An off-centre donor in a parabolic well

The confinement has ω_z = 4. In effective atomic units and without spin, H = ½p² + 8(z − 1)² − 1/r. Enclose E, the lowest level with L_z = m = 0, in the 3D continuum.

Bounds, including intermediate ones, are rounded outwards (lower ones down, upper ones up). Gaps and percentages come from the printed numbers.

Expanded, H = H₀ − 1/r with H₀ = ½p² + 8z² − 16z + 8. Its spectrum in the sector starts at E₀ = 0.5·4 = 2.

Dropping the harmonic terms leaves the Coulomb level n = 1, so E ≥ −1/2. Giving 0.285p² to the attraction puts its level n = 1 at −0.5/0.57. Then H₀ − 0.285p² starts at 2·√0.43 ≥ 1.3114. Together, E ≥ 0.4342. From above, the trial function e^(−λr) with nℓ = 1s has ⟨H⟩ = 0.5λ² − λ + 8 + 8/λ², and λ = 2.3 gives E ≤ 9.8573.

To prove E ≥ ε, show that H − ε has no negative eigenvalue. For a share t of the kinetic energy, write H − ε = [t(p² + λ²)/2 − 1/r] + W. The bracket is diagonal in the Sturmians, which are Coulomb functions with the common exponent λ and ⟨1/r⟩ = 1. Its entries are tλn − 1, with n = radial nodes + ℓ + 1, so only the first few are negative. If W ≥ 0, then W ≥ WP(PWP)⁻¹PW for any projector P (Aronszajn), and with P on a few Sturmians that leaves a finite matrix. For one function φ, with w = ⟨s, Wφ⟩ on each Sturmian s, the determinant changes sign, so that one negative eigenvalue is lifted, if ⟨φ, Wφ⟩ + Σw²/(tλn − 1) < 0. Sturmians left out of a table have w = 0.

Take t = 0.22, λ = 3 and ε = 0.77. Then H₀ − 0.11p² starts at 2·√0.78 ≥ 1.7663. That is at least ε + tλ²/2 = 1.76, so W ≥ 0. For the single Sturmian φ with nℓ = 1s,
  Wφ = [2.34/r + 2.73 + 8z² − 16z]φ.
The table has each operator's element between s and φ at λ = 1. By scaling, w is their sum with the weights 2.73/3 = 0.91, 8/3³ ≈ 0.29630 and −16/3² ≈ −1.7778, plus 2.34 for s = φ.
s (nℓ) | overlap | z² | z | w | tλn − 1 | w²/(tλn − 1)
1s | 1 | 1 | 0 | 3.546 | −0.34 | −36.98
2s | −√2/2 | −3√2/2 | 0 | −1.272 | 0.32 | 5.056
2p | 0 | 0 | √2 | −2.514 | 0.32 | 19.75
3s | 0 | √3 | 0 | 0.5132 | 0.98 | 0.2687
3p | 0 | 0 | −√2/2 | 1.257 | 0.98 | 1.612
3d | 0 | √6 | 0 | 0.7258 | 0.98 | 0.5375
4s | 0 | −1/2 | 0 | −0.1482 | 1.64 | 0.013
4d | 0 | −1 | 0 | −0.2963 | 1.64 | 0.05353
The last column and ⟨φ, Wφ⟩ = 3.546 add up to −6.1 < 0. That lifts the bracket's only negative entry, so E ≥ 0.77.

Now P takes all Sturmians with n ≤ N. The upper bound is Rayleigh–Ritz's in the same shells, with its own λ, and both are checked in interval arithmetic.
N | functions | λ | t | lower | upper | gap/binding | seconds, given λ
1 | 1 | 3 | 0.22 | 0.77 | 9.9 | 20 | 0.01
2 | 3 | 3 | 0.15 | 1.16 | 3.5 | 5.1 | 0.01
3 | 6 | 3 | 0.123 | 1.30 | 2.29 | 2.2 | 0.01
5 | 15 | 2 | 0.202 | 1.38 | 1.82 | 0.96 | 0.02
7 | 28 | 2.5 | 0.136 | 1.42 | 1.67 | 0.55 | 0.02
10 | 55 | 2.5 | 0.126 | 1.467 | 1.580 | 0.25 | 0.03
14 | 105 | 5 | 0.035 | 1.516 | 1.5529 | 0.081 | 0.03
20 | 210 | 5 | 0.034 | 1.5383 | 1.5450 | 0.015 | 0.09
28 | 406 | 5 | 0.0338 | 1.54292 | 1.54376 | 0.0018 | 0.6
36 | 666 | 6 | 0.024 | 1.54356 | 1.54367 | 2.4e-4 | 0.8
The binding energy obeys 0.45633 ≤ E₀ − E ≤ 0.45644, and relative gaps use its lower end. The earlier lower bounds fall short of the best upper one by 448% (free atom), 243% (shared kinetic energy) and 170% (one-function projection). For a host like ZnSe (mass 0.16, permittivity 9) the energy unit is 53.8 meV, so this level lies about 24.6 meV below E₀.

Keeping only the lowest angular momenta, at N = 20 and the same λ, with t searched afresh:
max ℓ | its weight in ψ at N = 36 (uncertified) | lower | upper
0 | 0.4053 | 0.5 | 9.6
1 | 0.3597 | 1.04 | 3.1
2 | 0.0541 | 1.27 | 1.99
3 | 0.0963 | 1.35 | 1.92
4 | 0.0283 | 1.37 | 1.73

The best Ritz function's moments (uncertified), with the first trial's in brackets, are ⟨1/r⟩ ≈ 0.639 (2.30), ⟨x² + y²⟩ ≈ 3.17 (0.378), ⟨z²⟩ ≈ 1.08 (0.189) and ⟨z⟩ ≈ 0.979 (0).

Varying a factor on the confining frequencies:
factor | E₀ | binding at least | at most
0.3 | 0.6 | 0.53466 | 0.53467
0.7 | 1.4 | 0.47101 | 0.47110
1 | 2 | 0.45633 | 0.45644
1.4 | 2.8 | 0.4474 | 0.4519